A two-dimensional donor in a disc with a magnetic field and a flux line: hypervirial bounds

In effective atomic units, H = ½(−i∇ + A)² − 1/r acts in the 2D continuum region r < 2, with ψ = 0 at r = 2. The vector potential A_φ = ½r + 0.25/r describes a uniform field B = 1 and a line of 0.25 flux quanta at the centre. States go as e^(imφ). The wave function is regular at r = 0. Use moments of the density to locate E, the second level with m = −1, and its force on the wall at r = R = 2, meaning −∂E/∂R at fixed potential. Levels are counted within that sector.

Bounds, including intermediate ones, are rounded outwards (lower ones down, upper ones up). Gaps come from the printed numbers.

Here ½(m/r + A_φ)² = (9/32)/r² − 0.375 + 0.125r², so the kinetic energy has angular momentum 3/4. With r = 2x and e = 8E, u = √r × (radial function) obeys −u″ + Qu = eu, where Q = (5/16)/x² − 4/x − 3 + 4x². Let ∫u² dx = 1 and w = u′(1)². For g(0) = 0, the commutator with g∂ + ∂g gives ⟨Dg⟩ = g(1)w, where Dg = ½g‴ + 2(e − Q)g′ − Q′g. So
  g = x: w = 2e + 4⟨1/x⟩ + 6 − 16⟨x²⟩
  g = x²: w = 4e⟨x⟩ − (5/8)⟨1/x⟩ + 12 + 12⟨x⟩ − 24⟨x³⟩
  g = x³: w = 6e⟨x²⟩ + 7/4 + 20⟨x⟩ + 18⟨x²⟩ − 32⟨x⁴⟩
  g = x⁴: w = 8e⟨x³⟩ + (81/8)⟨x⟩ + 28⟨x²⟩ + 24⟨x³⟩ − 40⟨x⁵⟩
  g = x⁵: w = 10e⟨x⁴⟩ + (55/2)⟨x²⟩ + 36⟨x³⟩ + 30⟨x⁴⟩ − 48⟨x⁶⟩
  g = x⁶: w = 12e⟨x⁵⟩ + (455/8)⟨x³⟩ + 44⟨x⁴⟩ + 36⟨x⁵⟩ − 56⟨x⁷⟩
  g = x⁷: w = 14e⟨x⁶⟩ + (405/4)⟨x⁴⟩ + 52⟨x⁵⟩ + 42⟨x⁶⟩ − 64⟨x⁸⟩
If Dg > 0 inside and g(1) ≤ 0, the two sides have opposite signs, so no level has that e. Dg is linear in e, so checking two energies excludes all between. The windows below are placed knowing the levels, from local-energy bounds.

g = 2x − 44x² + 200x³ − 349x⁴ + 263x⁵ − 72x⁶ has g(1) = 0 and
  x·Dg = e(4x − 176x² + 1200x³ − 2792x⁴ + 2630x⁵ − 864x⁶) + 71/2 − 166x − (493/8)x² + (2057/2)x³ − 1947x⁴ − 1678x⁵ + 11368x⁶ − 12624x⁷ + 4032x⁸.
At e = 10 that is 71/2 − 126x − (14573/8)x² + (26057/2)x³ − 29867x⁴ + 24622x⁵ + 2728x⁶ − 12624x⁷ + 4032x⁸, which stays above 0.92 on 0 < x < 1, coming closest near x = 0.23.
At e = 12 that is 71/2 − 118x − (17389/8)x² + (30857/2)x³ − 35451x⁴ + 29882x⁵ + 1000x⁶ − 12624x⁷ + 4032x⁸, which stays above 0.57 on 0 < x < 1, coming closest near x = 0.69.
This excludes 10 ≤ e ≤ 12.

g = x + x² − 89x³ + 380x⁴ − 625x⁵ + 454x⁶ − 122x⁷ has g(1) = 0 and
  x·Dg = e(2x + 4x² − 534x³ + 3040x⁴ − 6250x⁵ + 5448x⁶ − 1708x⁷) + 27/8 − (551/4)x + (4159/2)x² − (16331/2)x³ + (49669/4)x⁴ − (16557/2)x⁵ − 5200x⁶ + 24876x⁷ − 25424x⁸ + 7808x⁹.
At e = 17 that is 27/8 − (415/4)x + (4295/2)x² − (34487/2)x³ + (256389/4)x⁴ − (229057/2)x⁵ + 87416x⁶ − 4160x⁷ − 25424x⁸ + 7808x⁹, which stays above 0.45 on 0 < x < 1, coming closest near x = 0.68.
At e = 19 that is 27/8 − (399/4)x + (4311/2)x² − (36623/2)x³ + (280709/4)x⁴ − (254057/2)x⁵ + 98312x⁶ − 7576x⁷ − 25424x⁸ + 7808x⁹, which stays above 0.29 on 0 < x < 1, coming closest near x = 0.25.
This excludes 17 ≤ e ≤ 19.

Local-energy bounds show that the second level is the only one between e = 19 and 56, with the next Δ ≈ 50.4 higher. For each degree of g, linear programs extend chains of excluded windows inwards from those two values until the steps become small, each aimed part of the way to the known level and checked exactly. On what is left, any g with g(1) = 1 puts w between the extremes of Dg.
degree | new windows | e ≥ | e ≤ | gap/Δ | w ≥ | w ≤ | seconds
4 | 0 | 19 | 56 | 0.73 | – | – | 0.09
6 | 0 | 19 | 56 | 0.73 | – | – | 0.07
8 | 5 | 25 | 56 | 0.62 | – | – | 0.2
10 | 4 | 29 | 56 | 0.54 | – | – | 0.2
12 | 17 | 30.88 | 31.16 | 0.0056 | 74.27 | 74.81 | 0.7
14 | 11 | 30.972 | 30.996 | 4.8e-4 | 74.425 | 74.487 | 0.7
16 | 13 | 30.98243 | 30.98321 | 1.5e-5 | 74.4515 | 74.4536 | 0.9
The best of these give 3.872803 ≤ E ≤ 3.872902, and the force w/(2R³) = w/16 lies between 4.65321 and 4.65335.

The eigenfunction has e ≈ 30.98, ⟨1/x⟩ ≈ 2.960, ⟨x⟩ ≈ 0.5156 and ⟨x²⟩ ≈ 0.3346 (uncertified), so the first relation reads w ≈ 61.96 + 11.84 + 6.00 − 5.35 ≈ 74.5.